Stability against breakup of an exciton on a neutral donor with hole mass 10 and electron mass 1 in a plane

Four point charges move in a continuous plane, with H = Σ pᵢ²/2mᵢ + Σᵢ<ⱼ qᵢqⱼ/rᵢⱼ and ħ = 1. Particles 1 to 4 have charges +1, +1, −1, −1 and masses ∞, 10, 1, 1. E is the bottom of the spectrum, with identical particles symmetric in space. Labels such as 13 name groups of particles. Is there a bound state, and by how much?

All bounds are rounded outwards (lower ones down, upper ones up), with T and the required −V rounded up. Percentages come from the printed numbers and, except the first trial function's, are rounded down.

By the HVZ theorem the continuum starts at the lowest breakup into two fragments. A trial energy proves binding only against lower bounds on those. A fragment with no attraction counts as 0, and a pair with attraction −g/r and ν = 1/mᵢ + 1/mⱼ has −2g²/ν. Triples are bounded below by a verified local energy (Barta) or by their pairs. Upper bounds come from Gaussians or from their own breakups. Rounded outwards:
13, 14: g = 1, ν = 1, energy −2
23, 24: g = 1, ν = 1.1, energy [−1.8182, −1.8181]
123, 124: [−2.4238, −2.4027], at least 20% below its pair 13
134: [−2.2576, −2.2402], at least 12% below its pair 13
234: [−2.0426, −2.0295], at least 11% below its pair 23

The breakups, up to symmetry, are:
fragments | their charges | energy
13 + 24 | 0, 0 | [−3.8182, −3.8181]
123 + 4 | +1, −1 | [−2.4238, −2.4027]
134 + 2 | −1, +1 | [−2.2576, −2.2402]
234 + 1 | −1, +1 | [−2.0426, −2.0295]
12 + 34 | +2, −2 | 0
The lowest is 13 + 24.

A first trial function is exp(−Σ aᵢⱼrᵢⱼ²), with a₁₃ = a₁₄ = 0.69, a₂₃ = a₂₄ = 0.55 and the rest zero. Its kinetic energy is Σaν ≈ (2 × 0.69 × 1 + 2 × 0.55 × 1.1) ≈ 2.59. Each ⟨1/r⟩ is √(2π/Ω), where Ω is the pair's resistance in a network of conductances aᵢⱼ: Ω₁₂ = 1.634, Ω₁₃ = Ω₁₄ = 1.128, Ω₂₃ = Ω₂₄ = 1.312, Ω₃₄ = 1.613. The potential energy is 1.961 − 2 × 2.360 − 2 × 2.188 + 1.974 ≈ −5.16. The total, about −2.57, is 33% short of −3.8182.

Sums of such Gaussians, symmetrized and with every aᵢⱼ locally optimized as a random search adds terms, under a growing cap on their widths, give in ball arithmetic the upper bounds U. Margins are relative, and rounded down.
Gaussians | U | margin below −3.8182 | seconds
1 | −3.14 | −17.8% | 0.02
3 | −3.89 | 1.88% | 0.06
8 | −4.45 | 16.5% | 0.3
20 | −4.5488 | 19.1% | 1
60 | −4.5743 | 19.8% | 2.6
200 | −4.5761 | 19.8% | 11

U first passes −3.8182 with three Gaussians. The system is bound, by at least 0.757. A separate splitting of H into triples gives E ≥ −5.794, so the binding energy is at most 1.98.

In the last trial state (⟨1/r⟩ is rounded so as to raise the energy, and ⟨r⟩ is uncertified):
pairs | qᵢqⱼ | ⟨1/r⟩ | ⟨r⟩ | ⟨r⟩ of the pair alone
12 | +1 | 2.0590 | 0.586 | –
13, 14 | −1 | 3.4091 | 0.566 | 0.500
23, 24 | −1 | 3.1639 | 0.600 | 0.550
34 | +1 | 1.9349 | 0.811 | –
Its potential energy is thus V ≤ −9.1521, and its kinetic energy is found to be T ≤ 3.7116/m₂ + 2.1025/m₃ + 2.1025/m₄. For other masses the same state, best dilated, gives E ≤ −V²/(4T). That proves binding if it's below each breakup whose fragments don't have opposite charges, since a 1/r tail binds any that do. For example:
change | T | E ≤ | those breakups ≥ | verdict
m₂ × 0.5 | 4.9474 | −4.232 | −3.667 (13 + 24) | bound
m₂ × 0.9 | 4.6174 | −4.535 | −3.800 (13 + 24) | bound
m₂ × 1.1 | 4.5425 | −4.609 | −3.834 (13 + 24) | bound
m₂ × 2 | 4.3906 | −4.769 | −3.905 (13 + 24) | bound
m₃ × 0.5 | 6.6787 | −3.135 | −2.953 (14 + 23) | bound
m₃ × 0.9 | 4.8098 | −4.353 | −3.652 (14 + 23) | bound
m₃ × 1.1 | 4.3851 | −4.775 | −4.019 (13 + 24) | bound
m₃ × 2 | 3.5250 | −5.940 | −5.819 (13 + 24) | bound
m₃ and m₄ × 0.5 | 8.7812 | −2.384 | −1.953 (13 + 24) | bound
m₃ and m₄ × 0.9 | 5.0434 | −4.152 | −3.452 (13 + 24) | bound
m₃ and m₄ × 1.1 | 4.1939 | −4.993 | −4.182 (13 + 24) | bound
m₃ and m₄ × 2 | 2.4737 | −8.465 | −7.334 (13 + 24) | bound
At the original masses it's enough that −V ≥ 8.3602 > √(4 × 4.5762 × 3.8182). The repulsions add up to at most 3.994 and can only raise thresholds, so they could all be 19% stronger.